H₄³⁺ as a kite: a lower bound from the local energy, built term by term

An electron moves around these fixed nuclei, with positions (x, y, z) in bohr:
  1: charge 1 at (1.89, 0, 0)
  2: charge 1 at (−1.35, 0, 0)
  3: charge 1 at (−0.27, 1.08, 0)
  4: charge 1 at (−0.27, −1.08, 0)
E is the ground-state energy. In atomic units, without the constant repulsion between the nuclei, H = −∇²/2 + V, where V is the sum over the nuclei of −(charge)/(distance from the nucleus). Write Δ for ∇².
A variational calculation with many Gaussians gives E ≈ −2.2869 (computed). The task is to prove a lower bound without a basis set.

Terms that are alike share a coefficient, and are written as sums:
  Σ is over all the nuclei
  Σ_A is over nucleus 1
  Σ_B is over nucleus 2
  Σ_C is over nuclei 3 and 4
  Σ_K is over the pairs (2, 3) and (2, 4), 1.5 apart
  Σ_L is over the pair (3, 4), 2.2 apart
  Σ_M is over the pairs (1, 3) and (1, 4), 2.4 apart
  Σ_N is over the pair (1, 2), 3.2 apart
  Σ_U is over the triple (1, 3, 4)
Inside a sum, a, b and d are the electron's distances from the first, second and third nucleus. So |∇a| = 1 and Δa = 2/a, and c = ∇a·∇b is the cosine of the angle between the directions to the two nuclei. Also r² = x² + y² + z².

The local energy of φ = exp(−S) is
  W = Hφ/φ = V + ΔS/2 − |∇S|²/2.
For any state ψ, integration by parts gives ⟨ψ|H − W|ψ⟩ = ∫|∇ψ − ψ∇φ/φ|²/2 ≥ 0, so E ≥ inf W (Barta's inequality). Here S must be finite inside the region. It may have cusps, but no kink across a surface, which would add a delta function to W. W is concave in the coefficients of S, so optimizing them is a convex problem with one constraint for each configuration, and only a few constraints are active. Adding a multiple of f to S changes W at the rate Δf/2 − ∇S·∇f. It can raise the best bound by at most its coefficient times the sum of these rates, weighted by the active constraints' Lagrange multipliers. Limits are for ε → 0⁺. Where W diverges, the constraint is that its leading coefficient is not negative, and the rates are those of that coefficient. The rates use the printed coefficients. Multipliers and optimized values are only computed. The multipliers add up to 1, apart from those where W diverges, and negligible ones are left out. “Proved” means that W ≥ the bound was verified for all configurations by interval arithmetic on boxes, with 1/r as a coordinate far away, and with each pole bounded through its coefficient. Proved bounds are rounded down, and the gaps and their percentages come from the bounds and E as printed.

Start with S = α Σ_A(a) + β Σ_B(a) + γ Σ_C(a), a product of orbitals on all the nuclei. W's poles at the nuclei must not be negative, so α ≥ 1, β ≥ 1 and γ ≥ 1. But far away all the ∇a are parallel, so |∇S|² tends to at least 16, and the best bound is only −8. S needs each cusp only near its own nucleus.

Each new term comes from a scan of simple ones, with additive constants sized from the variational calculation. Every candidate in turn is added, with all the coefficients roughly optimized, and one is picked by how close its bound comes to the computed E, with a penalty for a long formula. The other candidates shown are sampled afterwards, favouring those that gain, but leaving out any that beat it or nearly tie. Pairs of the candidates shown are tried too, though some may be skipped. A pair is kept only if it looks clearly better than those tried that include the term picked and have no tiny coefficient. The search also tries dropping a term that it added earlier, or changing any additive constant in it. These tries are reported only when they are adopted.

Round 1. About 260 candidates are tried for a term δf, including these:
  f = Σ_K(1/(3 + ab)), Δf = Σ_K(−2a/(b(3 + ab)²) − 2b/(a(3 + ab)²) − 2c/(3 + ab)² + 2a²/(3 + ab)³ + 2b²/(3 + ab)³ + 4abc/(3 + ab)³).
  f = ln(0.5 Σ_A(exp(−a)) + Σ_B(exp(−a)) + Σ_C(exp(−a))).
  f = ln(Σ(1/(2 + a))), for which, with m for the sum, ∇m = Σ((−1/(2 + a)²)∇a), Δm = Σ(2/(2 + a)³ − 2/(a(2 + a)²)) and Δf = Δm/m − |∇m|²/m².
  f = Σ_N(b/(3 + a)), Δf = Σ_N(2/(b(3 + a)) − 2b/(a(3 + a)²) − 2c/(3 + a)² + 2b/(3 + a)³).
With all the coefficients optimized again:
  f | best δ | bound
  Σ_K(1/(3 + ab)) | −8.6 | −4.24
  ln(0.5 Σ_A(exp(−a)) + Σ_B(exp(−a)) + Σ_C(exp(−a))) | −1.3 | −2.36
  ln(Σ(1/(2 + a))) | −7.9 | −2.60
  Σ_N(b/(3 + a)) | −6.3 | −4.80
Keep ln(0.5 Σ_A(exp(−a)) + Σ_B(exp(−a)) + Σ_C(exp(−a))), so that S = α Σ_A(a) + β Σ_B(a) + γ Σ_C(a) + δ ln(0.5 Σ_A(exp(−a)) + Σ_B(exp(−a)) + Σ_C(exp(−a))).
With δ = −1.27, γ = 0.1, β = 0.2 and α = 0.12, E ≥ −2.36 is proved, which leaves a gap of 0.073 to the computed E.

Round 2. About 230 candidates are tried for a term ηf, including these:
  f = Σ_K(ln(a + b)), Δf = Σ_K(2/(a(a + b)) + 2/(b(a + b)) − 2(1 + c)/(a + b)²).
  f = Σ_U(1/(a + b + d)).
  f = Σ_K(1/(1 + ab)), Δf = Σ_K(−2a/(b(1 + ab)²) − 2b/(a(1 + ab)²) − 2c/(1 + ab)² + 2a²/(1 + ab)³ + 2b²/(1 + ab)³ + 4abc/(1 + ab)³).
  f = √(3 + r²), Δf = 3/√(3 + r²) − r²/((3 + r²)√(3 + r²)).
  f = ln(2 Σ_A(exp(−1.2a)) + Σ_B(exp(−1.2a)) + Σ_C(exp(−1.2a))).
  f = Σ_U(abd/(a + b + d)³).
With all the coefficients optimized again:
  f | best η | bound
  Σ_K(ln(a + b)) | −0.069 | −2.337
  Σ_U(1/(a + b + d)) | 0.17 | −2.356
  Σ_K(1/(1 + ab)) | 0.031 | −2.347
  √(3 + r²) | 0.44 | −2.331
  ln(2 Σ_A(exp(−1.2a)) + Σ_B(exp(−1.2a)) + Σ_C(exp(−1.2a))) | 0.23 | −2.353
  Σ_U(abd/(a + b + d)³) | −0.29 | −2.357
Keep √(3 + r²), so that S = α Σ_A(a) + β Σ_B(a) + γ Σ_C(a) + δ ln(0.5 Σ_A(exp(−a)) + Σ_B(exp(−a)) + Σ_C(exp(−a))) + η√(3 + r²).
With η = 0.44, δ = −1.46, γ = −0.056, β = 0.13 and α = −0.01, E ≥ −2.334 is proved, which leaves a gap of 0.047.

Round 3. About 230 candidates are tried for a term ζf, including these:
  f = Σ_A(ln(3 + a²)), Δf = Σ_A(6/(3 + a²) − 4a²/(3 + a²)²).
  f = Σ_M((a − b)³), Δf = Σ_M(−6a²/b + 30a + 6b²/a − 30b − 12ac + 12bc).
  f = Σ_M((a − b)²), Δf = Σ_M(12 − 4a/b − 4b/a − 4c).
  f = Σ_B(1/(0.3 + a²)), Δf = Σ_B(8a²/(0.3 + a²)³ − 6/(0.3 + a²)²).
With all the coefficients optimized again:
  f | best ζ | bound
  Σ_A(ln(3 + a²)) | no gain (meaning under about 1% of what is left to gain)
  Σ_M((a − b)³) | −0.00035 | −2.330
  Σ_M((a − b)²) | −0.020 | −2.314
  Σ_B(1/(0.3 + a²)) | 0.022 | −2.318
Keep Σ_M((a − b)²), so that S = α Σ_A(a) + β Σ_B(a) + γ Σ_C(a) + δ ln(0.5 Σ_A(exp(−a)) + Σ_B(exp(−a)) + Σ_C(exp(−a))) + η√(3 + r²) + ζ Σ_M((a − b)²).
With ζ = −0.02, η = 0.8, δ = −1.453, γ = −0.15, β = 0.038 and α = −0.031, E ≥ −2.316 is proved, which leaves a gap of 0.029.
At the optimum, the active constraints are:
  (1) (−1.4, 0.7, 0), 0.70 from nucleus 2: multiplier 0.3
  (2) (0.4, 0, 0), 1.3 from nuclei 3 and 4: multiplier 0.27
  (3) (−0.1, 0, 1.7), 2.0 from nuclei 3 and 4: multiplier 0.19
  (4) (−1.9, 0, 0), 0.55 from nucleus 2: multiplier 0.11
  (5) (−0.5, 0.2, 0), 0.87 from nucleus 2: multiplier 0.1
  (6) (−0.21, 1.15, 0), 0.092 from nucleus 3: multiplier 0.03

Round 4. About 210 candidates are tried for a term κf, including these:
  f = Σ_N((a − b)²), Δf = Σ_N(12 − 4a/b − 4b/a − 4c).
  f = ln(0.7 Σ_A(exp(−2a)) + Σ_B(exp(−2a)) + Σ_C(exp(−2a))).
  f = ln(Σ_A(exp(−2a)) + 0.7 Σ_B(exp(−2a)) + Σ_C(exp(−2a))).
  f = Σ_L(1/(3 + ab)), Δf = Σ_L(−2a/(b(3 + ab)²) − 2b/(a(3 + ab)²) − 2c/(3 + ab)² + 2a²/(3 + ab)³ + 2b²/(3 + ab)³ + 4abc/(3 + ab)³).
  f = Σ_N((a − b)³), Δf = Σ_N(−6a²/b + 30a + 6b²/a − 30b − 12ac + 12bc).
With all the coefficients optimized again:
  f | rates at (1), (2), (3), (4), (5), (6) | weighted sum | best κ | bound
  Σ_N((a − b)²) | −4.5, 3.2, 2.4, −10, 3.3, 4.7 | −0.66 | −0.0032 | −2.3130
  ln(0.7 Σ_A(exp(−2a)) + Σ_B(exp(−2a)) + Σ_C(exp(−2a))) | 0.27, 0.79, 2.2, 0.054, −0.13, −17 | 0.20 | 0.058 | −2.3075
  ln(Σ_A(exp(−2a)) + 0.7 Σ_B(exp(−2a)) + Σ_C(exp(−2a))) | 0.44, 0.75, 2.2, 0.16, −0.089, −17 | 0.25 | 0.043 | −2.3061
  Σ_L(1/(3 + ab)) | 0.040, −0.0089, 0.088, 0.10, −0.073, −1.9 | −0.027 | −0.10 | −2.3133
  Σ_N((a − b)³) | −12, −2.8, 3.2, −49, 16, 8.5 | −7.3 | −0.00063 | −2.3121
Keep ln(Σ_A(exp(−2a)) + 0.7 Σ_B(exp(−2a)) + Σ_C(exp(−2a))), so that S = α Σ_A(a) + β Σ_B(a) + γ Σ_C(a) + δ ln(0.5 Σ_A(exp(−a)) + Σ_B(exp(−a)) + Σ_C(exp(−a))) + η√(3 + r²) + ζ Σ_M((a − b)²) + κ ln(Σ_A(exp(−2a)) + 0.7 Σ_B(exp(−2a)) + Σ_C(exp(−2a))).
With κ = 0.04, ζ = −0.017, η = 0.8, δ = −1.595, γ = −0.163, β = 0.02 and α = −0.053, E ≥ −2.307 is proved, which leaves a gap of 0.020.
At the optimum, the active constraints are:
  (1) (−1.9, 0.3, 0), 0.63 from nucleus 2: multiplier 0.38
  (2) (−0.41, 0.47, 0), 0.63 from nucleus 3: multiplier 0.27
  (3) (0.7, 0, 0), 1.2 from nucleus 1: multiplier 0.2
  (4) (−0.1, 0, 1.7), 2.0 from nuclei 3 and 4: multiplier 0.1
  (5) (−0.1, 1.2, 0), 0.21 from nucleus 3: multiplier 0.03
  (6) (0.3, 0.7, 0), 0.69 from nucleus 3: multiplier 0.02

Round 5. About 200 candidates are tried for a term νf, including these:
  f = Σ_B(a²/(1 + a)), Δf = Σ_B(6/(1 + a) − 6a/(1 + a)² + 2a²/(1 + a)³).
  f = Σ_K((a − b)²), Δf = Σ_K(12 − 4a/b − 4b/a − 4c).
  f = Σ_L(ln(3 + (a − b)²)), Δf = Σ_L(4(a − b)/(a(3 + (a − b)²)) − 4(a − b)/(b(3 + (a − b)²)) + 4(1 − c)/(3 + (a − b)²) + 8(a − b)²(c − 1)/(3 + (a − b)²)²).
  f = ln(Σ(1/(0.5 + a))), for which, with m for the sum, ∇m = Σ((−1/(0.5 + a)²)∇a), Δm = Σ(2/(0.5 + a)³ − 2/(a(0.5 + a)²)) and Δf = Δm/m − |∇m|²/m².
  f = Σ_C(a²/(3 + a)), Δf = Σ_C(6/(3 + a) − 6a/(3 + a)² + 2a²/(3 + a)³).
  f = x²/(3 + r²)², Δf = 2/(3 + r²)² − 28x²/(3 + r²)³ + 24r²x²/(3 + r²)⁴.
With all the coefficients optimized again:
  f | rates at (1), (2), (3), (4), (5), (6) | weighted sum | best ν | bound
  Σ_B(a²/(1 + a)) | 0.21, 0.72, −0.19, −0.77, −0.76, −0.29 | 0.13 | 0.072 | −2.3005
  Σ_K((a − b)²) | −3.7, 3.7, 0.25, 1.1, −12, −0.83 | −0.62 | −0.0061 | −2.3040
  Σ_L(ln(3 + (a − b)²)) | 0.26, 0.099, 0.74, 0.38, −2.4, −0.14 | 0.24 | 0.0048 | −2.3056
  ln(Σ(1/(0.5 + a))) | 0.47, −0.31, −0.042, 0.38, −1.7, −0.0012 | 0.073 | 0.0044 | −2.3060
  Σ_C(a²/(3 + a)) | −0.952, 1.18, 0.413, −0.883, 0.222, 0.572 | −0.031 | −0.022 | −2.3058
  x²/(3 + r²)² | −0.048, 0.045, −0.12, 0.030, 0.060, 0.013 | −0.025 | −0.31 | −2.3029
Keep Σ_B(a²/(1 + a)), so that S = α Σ_A(a) + β Σ_B(a) + γ Σ_C(a) + δ ln(0.5 Σ_A(exp(−a)) + Σ_B(exp(−a)) + Σ_C(exp(−a))) + η√(3 + r²) + ζ Σ_M((a − b)²) + κ ln(Σ_A(exp(−2a)) + 0.7 Σ_B(exp(−2a)) + Σ_C(exp(−2a))) + ν Σ_B(a²/(1 + a)).
With ν = 0.07, κ = 0.05, ζ = −0.012, η = 0.66, δ = −1.607, γ = −0.1235, β = −0.017 and α = −0.03, E ≥ −2.301 is proved, which leaves a gap of 0.014.

So far, S = −0.03 Σ_A(a) − 0.017 Σ_B(a) − 0.1235 Σ_C(a) − 1.607 ln(0.5 Σ_A(exp(−a)) + Σ_B(exp(−a)) + Σ_C(exp(−a))) + 0.66√(3 + r²) − 0.012 Σ_M((a − b)²) + 0.05 ln(Σ_A(exp(−2a)) + 0.7 Σ_B(exp(−2a)) + Σ_C(exp(−2a))) + 0.07 Σ_B(a²/(1 + a))
gives E ≥ −2.301. The gap is 0.62% of the binding energy, −E.

The search went further. Those steps are left out, as each gained little or was not proved, but they did lead to a better bound. The best one proved is E ≥ −2.2991, which leaves a gap of 0.012, and comes from
  S = −0.048 Σ_A(a) − 0.0275 Σ_B(a) − 0.126 Σ_C(a) − 1.651 ln(0.5 Σ_A(exp(−a)) + Σ_B(exp(−a)) + Σ_C(exp(−a))) + 0.66√(3 + r²) − 0.0092 Σ_M((a − b)²) + 0.03 ln(Σ_A(exp(−2a)) + 0.7 Σ_B(exp(−2a)) + Σ_C(exp(−2a))) + 0.076 Σ_B(a²/(1 + a)) + 0.03 ln(0.5 Σ_A(exp(−2a)) + Σ_B(exp(−2a)) + Σ_C(exp(−2a))).